3-state Potts model on the pyrochlore lattice, with J₁, J₂, J₃′ and J₄

The infinite pyrochlore lattice has sites (0,0,0), (1,1,0), (1,0,1), (0,1,1), repeated with periods (2,2,0), (2,0,2) and (0,2,2), with metric R² = x² + y² + z². Each site has one of 3 colours s, and H = Σ J δ(sᵢ, sⱼ), counting each pair once, with couplings labelled by symmetry class.

class | R² | example | pairs per site
1 | 2 | (0,0,0) to (1,1,0) | 3
2 | 6 | (0,0,0) to (2,−1,1) | 6
3′ | 8 | (0,0,0) to (2,2,0), a site at its midpoint | 3
4 | 10 | (0,0,0) to (−3,1,0) | 6

Bound the ground-state energy per site, E₀, for (J₁, J₂, J₃′, J₄) = (3, 2, 2, −1), (−4, 4, −3, 4), (4, 1, −1, 2), (6, −6, 3, 1), (−10, 2, 1, −1) and (10, 4, 6, −1).

With spatial averages P = ⟨δ(sᵢ, sⱼ)⟩, the energy per site is E = 3J₁P₁ + 6J₂P₂ + 3J₃′P₃′ + 6J₄P₄. An inequality that holds in every state of a small cluster can be averaged over all the cluster's symmetry images. That makes it a linear constraint on these moments in any configuration, periodic or not. Below, a, b, c, … are the values on a cluster's sites, in order, and brackets give the classes of their pairs. Each step adds a constraint that the last optimum violates, and minimizes E again. The steps were picked from a wider search, with the final certificate known.

For (3, 2, 2, −1), E = 9P₁ + 12P₂ + 6P₃′ − 6P₄. Term by term, E ≥ −6 at the moments (P₁, P₂, P₃′, P₄) = (0, 0, 0, 1).
On the triangle a (3,−1,0), b (0,0,0), c (2,2,0) [bc in class 3′; ab, ac in 4], weights −1, 1, 1 give ⟨Σ N²⟩ = 3 + 2P₃′ − 4P₄ ≥ 1, or L₁ = 1 + P₃′ − 2P₄ ≥ 0. Here N is the total weight of the sites of one colour, and 3 integers with a given sum have the least Σ N² when as equal as possible. It was −1 at the last optimum; now linear programming gives E ≥ −3 at (0, 0, 0, 1/2).
On the tetrahedron a (2,1,−1), b (0,0,0), c (2,2,0), d (1,0,1) [ac, bd in 1; ab, ad, cd in 2; bc in 3′], unit weights give ⟨Σ N²⟩ = 4 + 4P₁ + 6P₂ + 2P₃′ ≥ 4+1+1, or L₂ = −1 + 2P₁ + 3P₂ + P₃′ ≥ 0. It was −1; now E ≥ 0 at (0, 0, 1, 1).
On (0,0,0), (−3,1,0), (0,1,1) [ac in 1; ab, bc in 4], weights 1, −1, 1 give ⟨Σ N²⟩ = 3 + 2P₁ − 4P₄ ≥ 1, or L₃ = 1 + P₁ − 2P₄ ≥ 0. It was −1; now E ≥ 1 at (0, 1/3, 0, 1/2).
The certificate is E − 1 = 2L₁ + 4L₂ + L₃, in which no term is negative. From above, a search of periodic cells suggests colour 1 where z ≡ 0 mod 3; colour 2 for 2; otherwise colour 3 (12-site cell). Per cell 12 of 36, 0 of 72, 12 of 36 and 48 of 72 pairs are alike, and the moments are (1/3, 0, 1/3, 2/3), so E₀ = 1.
Relative to the ordering energy (a uniformly random configuration’s energy minus this one’s), 7 − 1 = 6, the gap went 117%, 67%, 17%, 0, and dropping one constraint reopens it to 17% (L₁), 67% (L₂) or 17% (L₃). The simpler choice of colour 1 at (1,0,1), (1,4,1); colour 2 at (0,0,0), (1,1,0), (0,4,0); otherwise colour 3, with periods (2,0,2), (0,2,2), (2,2,−4) (8-site cell) has moments (1/6, 1/6, 3/4, 1/6), so the certificate's nonzero terms are L₁ = 17/12, L₂ = 7/12 and L₃ = 5/6, and it lies 2·(17/12) + 4·(7/12) + 5/6 = 6 above the lower bound.

For (−4, 4, −3, 4), E = −12P₁ + 24P₂ − 9P₃′ + 24P₄. With L₁ to L₃, E ≥ −21 at (1, 0, 1, 0).
On (0,0,0), (2,2,0), (1,0,1) [ac in 1; bc in 2; ab in 3′], weights −1, 1, 1 give ⟨Σ N²⟩ = 3 − 2P₁ + 2P₂ − 2P₃′ ≥ 1, or L₄ = 1 − P₁ + P₂ − P₃′ ≥ 0. It was −1; now E ≥ −12 at (1, 0, 0, 0).
On (−1,−1,0), (0,0,0), (1,0,1) [ab, bc in 1; ac in 2], weights 1, −1, 1 give ⟨Σ N²⟩ = 3 − 4P₁ + 2P₂ ≥ 1, or L₅ = 1 − 2P₁ + P₂ ≥ 0. It was −1; now E ≥ −21/2 at (1/2, 0, 1/2, 0).
On the tetrahedron a (3,−1,0), b (2,2,0), c (1,0,1), d (4,1,1) [ac, ad, bc, bd in 2; ab, cd in 4], unit weights give ⟨Σ N²⟩ = 4 + 8P₂ + 4P₄ ≥ 4+1+1, or L₆ = −1 + 4P₂ + 2P₄ ≥ 0. It was −1; now E ≥ −57/8 at (5/8, 1/4, 5/8, 0).
On a (−1,0,−1), b (0,0,0), c (−3,1,0), d (−1,3,0), e (0,1,1), with [ab] for δ(a, b), add these lines, whose means follow the arrows:
  −([ab] + [be]) → −2P₁
  [ae] − ([ac] + [de]) → −P₂
  −[cd] → −P₃′
  [ad] + [bc] + [bd] + [ce] → 4P₄
Over 3⁵ states the least sum is −2, so L₇ = 2 − 2P₁ − P₂ − P₃′ + 4P₄ ≥ 0. It was −1/8; now E ≥ −27/4 at (1/2, 1/4, 3/4, 0).
The certificate is E + 27/4 = 6L₄ + (21/4)L₆ + 3L₇ + (3/2)P₄. Take colour 1 where x + y − z ≡ 2, 6 mod 8; colour 2 for 0; otherwise colour 3 (8-site cell). Per cell 12 of 24, 12 of 48, 18 of 24 and 0 of 48 pairs are alike, which matches the optimum, so E₀ = −27/4.
Relative to the ordering energy, 9 + 27/4 = 63/4, the gap went 90%, 33%, 24%, 2.4%, 0, and dropping one constraint reopens it to 14% (L₄), 24% (L₆) or 2.4% (L₇). For general couplings the multipliers are 3J₁ − 6J₃′ on L₄, (6J₂ + 9J₃′ − 6J₁)/4 on L₆, 3J₃′ − 3J₁ on L₇ and (30J₁ − 6J₂ − 33J₃′ + 12J₄)/2 on P₄. Varying J₂ alone, the proof holds for 1/2 ≤ J₂ ≤ 9/2.

For (4, 1, −1, 2), E = 12P₁ + 6P₂ − 3P₃′ + 12P₄. With L₁ to L₇, E ≥ −3/2 at (0, 1/4, 1, 0).
On the tetrahedron a (0,0,0), b (−3,1,0), c (−3,0,1), d (0,1,1) [ad, bc in 1; ab, ac, bd, cd in 4], unit weights give ⟨Σ N²⟩ = 4 + 4P₁ + 8P₄ ≥ 4+1+1, or L₈ = −1 + 2P₁ + 4P₄ ≥ 0. It was −1; now E ≥ 3/4 at (0, 1/8, 1, 1/4).
On the tetrahedron a (−1,−1,0), b (0,0,0), c (1,0,1), d (0,1,1) [ab, bc, bd, cd in 1; ac, ad in 2], unit weights give ⟨Σ N²⟩ = 4 + 8P₁ + 4P₂ ≥ 4+1+1, or L₉ = −1 + 4P₁ + 2P₂ ≥ 0. It was −3/4; now E ≥ 2 at (1/6, 1/6, 1, 1/6).
The certificate is E − 2 = (2/3)L₆ + (8/3)L₈ + (5/3)L₉ + 3(1 − P₃′). Take colour 1 at (0,1,1); colour 2 at (0,0,0); otherwise colour 3, with periods (2,2,0), (2,0,2), (0,2,2) (4-site cell). Per cell 2 of 12, 4 of 24, 12 of 12 and 4 of 24 pairs are alike, which matches the optimum, so E₀ = 2.
Relative to the ordering energy, 9 − 2 = 7, the gap went 50%, 18%, 0, and dropping one constraint reopens it to 29% (L₈) or 18% (L₉). Dropping just L₆ costs nothing. As P₄ = 1/6 + (1/18)L₆ + (2/9)L₈ − (1/9)L₉, any configuration within ε of E₀ has 1/6 − (1/15)ε ≤ P₄ ≤ 1/6 + (1/12)ε.

For (6, −6, 3, 1), E = 18P₁ − 36P₂ + 9P₃′ + 6P₄. With L₁ to L₉, E ≥ −69/2 at (0, 1, 0, 1/4).
On (0,0,0), (1,1,0), (2,−1,1) [ab in 1; ac, bc in 2], weights 1, 1, −1 give ⟨Σ N²⟩ = 3 + 2P₁ − 4P₂ ≥ 1, or L₁₀ = 1 + P₁ − 2P₂ ≥ 0. It was −1; now E ≥ −18 at (1/2, 3/4, 0, 0).
On (2,1,−1), (3,−1,0), (0,0,0) [ab, ac in 2; bc in 4], weights −1, 1, 1 give ⟨Σ N²⟩ = 3 − 4P₂ + 2P₄ ≥ 1, or L₁₁ = 1 − 2P₂ + P₄ ≥ 0. It was −1/2; now E ≥ −17 at (1/6, 7/12, 0, 1/6).
On a (2,1,−1), b (0,0,0), c (1,1,0), d (3,2,1), e (0,2,2) [ac, bc in 1; ab, ad, cd, ce in 2; be in 3′; de in 4; ae, bd in a further class 5, with R² = 14], weights −1, 1, −1, 1, 1 give ⟨Σ N²⟩ = 5 − 8P₂ + 2P₃′ + 2P₄ ≥ 1, or L₁₂ = 2 − 4P₂ + P₃′ + P₄ ≥ 0. It was −1/6; now E ≥ −84/5 at (1/10, 11/20, 0, 1/5).
On the regular tetrahedron a (0,0,0), b (1,1,0), c (1,0,1), d (0,1,1) [all pairs in class 1], unit weights give ⟨Σ N²⟩ = 4 + 12P₁ ≥ 4+1+1, or L₁₃ = −1 + 6P₁ ≥ 0. It was −2/5; now E ≥ −16 at (1/6, 7/12, 0, 1/3).
On a (3,0,−1), b (0,0,0), c (1,1,0), d (2,2,0) [bc, cd in 1; ac, ad in 2; bd in 3′; ab in 4], weights −1, 1, 1, 1 give ⟨Σ N²⟩ = 4 + 4P₁ − 4P₂ + 2P₃′ − 2P₄ ≥ 1+1, or L₁₄ = 1 + 2P₁ − 2P₂ + P₃′ − P₄ ≥ 0. It was −1/6; now E ≥ −63/4 at (1/6, 7/12, 1/12, 1/4).
On a (−1,−1,0), b (0,0,0), c (1,1,0), d (2,2,0), e (2,−1,1), f (1,0,1), g (0,1,1), k (−1,2,1), add:
  6([bc] + [fg]) + [ab] + [cd] + [ef] + [gk] → 16P₁
  −3([af] + [ag] + [be] + [bk] + [ce] + [ck] + [df] + [dg]) → −24P₂
  3([ac] + [bd] + [eg] + [fk]) → 12P₃′
  −2([ae] + [ak] + [de] + [dk]) → −8P₄
Over 3⁸ states the least sum is −12, so L₁₅ = 3 + 4P₁ − 6P₂ + 3P₃′ − 2P₄ ≥ 0. It was −1/12; now E ≥ −157/10 at (1/6, 7/12, 1/10, 7/30).
The certificate is E + 157/10 = (9/5)L₁₀ + (36/5)L₁₂ + (23/10)L₁₃ + (3/5)L₁₅. Take colour 1 at (0,0,0), (3,2,1), (1,3,2), (2,1,3); colour 2 at (2,2,0), (1,0,1), (3,1,2), (0,3,3); otherwise colour 3, with periods (4,0,0), (0,4,0), (0,0,4) (16-site cell). Per cell 8 of 48, 56 of 96, 8 of 48 and 16 of 96 pairs are alike, and the moments are (1/6, 7/12, 1/6, 1/6), so −157/10 ≤ E₀ ≤ −31/2. The gap, (3/5)·(1/3) = 1/5, comes from L₁₅ = 1/3. The search did not close it.
Relative to the ordering energy, −1 + 31/2 = 29/2, the gap went 131%, 17%, 10%, 9.0%, 3.4%, 1.7%, 1.4%, and dropping one constraint widens it to 3.4% (L₁₀), 6.9% (L₁₂), 4.7% (L₁₃) or 1.7% (L₁₅). The simpler choice of colour 1 where 5x − 3y + z ≡ 0, 10 mod 12; colour 2 for 4, 6; otherwise colour 3 (12-site cell) has moments (1/6, 1/2, 1/6, 1/3), so the certificate's nonzero terms are L₁₀ = 1/6, L₁₂ = 1/2 and L₁₅ = 1/2, and it lies (9/5)·(1/6) + (36/5)·(1/2) + (3/5)·(1/2) = 21/5 above the lower bound.

For (−10, 2, 1, −1), E = −30P₁ + 12P₂ + 3P₃′ − 6P₄. With L₁ to L₁₅, E ≥ −21 at (1, 1, 1, 1).
The certificate is E + 21 = 3L₁ + 12L₅ + 6(1 − P₁). Take colour 1 everywhere. Per cell 12 of 12, 24 of 24, 12 of 12 and 24 of 24 pairs are alike, which matches the optimum, so E₀ = −21.
Relative to the ordering energy, −7 + 21 = 14, dropping one constraint reopens the gap to 13% (L₁) or 86% (L₅). For general couplings the multipliers are J₃′ − 2J₄ on L₁, 6J₂ + 8J₃′ + 8J₄ on L₅, 2J₃′ + 2J₄ on L₁₂ and −3J₁ − 12J₂ − 16J₃′ − 16J₄ on (1 − P₁). Varying J₂ alone, the proof holds for 0 ≤ J₂ ≤ 5/2. Above 5/2 the structure is beaten by colour 1 at (0,0,0), (1,1,0), (1,0,1), (0,1,1); colour 2 at (2,2,0), (3,3,0), (3,2,1), (2,3,1); otherwise colour 3, with periods (4,0,0), (0,4,0), (0,0,4) (16-site cell), with moments (7/12, 1/6, 1/6, 7/12).

For (10, 4, 6, −1), E = 30P₁ + 24P₂ + 18P₃′ − 6P₄. With L₁ to L₁₅, E ≥ 22/3 at (1/6, 2/9, 0, 1/2).
On the rectangle a (2,1,−1), b (0,0,0), c (2,2,0), d (0,1,1) [ac, bd in 1; ab, cd in 2; ad, bc in 3′], unit weights give ⟨Σ N²⟩ = 4 + 4P₁ + 4P₂ + 4P₃′ ≥ 4+1+1, or L₁₆ = −1 + 2P₁ + 2P₂ + 2P₃′ ≥ 0. It was −2/9; now E ≥ 17/2 at (1/6, 1/6, 1/6, 7/12).
On a (2,1,−1), b (1,2,−1), c (0,0,0), d (1,1,0), e (2,2,0), f (1,0,1), g (0,1,1) [ab, ad, ae, bd, be, cd, cf, cg, de, df, dg, fg in 1; ac, af, bc, bg, ef, eg in 2; ag, bf, ce in 3′], unit weights give ⟨Σ N²⟩ = 7 + 24P₁ + 12P₂ + 6P₃′ ≥ 9+4+4, or L₁₇ = −5 + 12P₁ + 6P₂ + 3P₃′ ≥ 0. It was −3/2; now E ≥ 53/5 at (11/30, 1/15, 1/15, 8/15).
On a cluster of 10 sites, optimized weights (not listed), checked on all 3¹⁰ states, give L₁₈ = −4 + 21P₁ + 49P₂ + 47P₃′ − 23P₄ ≥ 0. It was −13/6; now E ≥ 853/77 at (76/231, 27/154, 0, 1/2).
The certificate is E − 853/77 = (24/77)L₁ + (23/11)L₁₇ + (18/77)L₁₈ + (3/7)P₃′. Take colour 1 at (0,0,0), (1,1,0), (−2,2,0), (2,2,0), (−1,3,0), (3,3,0), (0,4,0), (1,5,0), (1,−2,3), (0,−1,3), (−1,0,3), (3,0,3), (−2,1,3), (2,1,3), (1,2,3), (0,3,3); colour 2 at (1,−1,−2), (2,0,−2), (0,2,−2), (1,−2,−1), (3,0,−1), (0,3,−1), (1,0,1), (0,1,1), (3,2,1), (2,3,1), (0,−2,2), (1,−1,2), (−2,0,2), (−1,1,2), (1,1,4), (0,1,5); otherwise colour 3, with periods (4,4,0), (4,−4,0), (2,0,6) (48-site cell). Per cell 48 of 144, 32 of 288, 16 of 144 and 144 of 288 pairs are alike, and the moments are (1/3, 1/9, 1/9, 1/2), so 853/77 ≤ E₀ ≤ 35/3. The gap, (24/77)·(1/9) + (18/77)·(13/6) + (3/7)·(1/9) = 136/231, comes from L₁ = 1/9, L₁₈ = 13/6 and P₃′ = 1/9. The search did not close it.
Relative to the ordering energy, 22 − 35/3 = 31/3, the gap went 42%, 31%, 10%, 5.7%, and dropping one constraint widens it to 6.6% (L₁), 31% (L₁₇) or 10% (L₁₈). The simpler choice of colour 1 where z ≡ 0 mod 3; colour 2 for 2; otherwise colour 3 (12-site cell) has moments (1/3, 0, 1/3, 2/3), so the certificate's nonzero terms are L₁₈ = 10/3 and P₃′ = 1/3, and it lies (18/77)·(10/3) + (3/7)·(1/3) = 71/77 above the lower bound.

The searches whose results were kept took 2 s.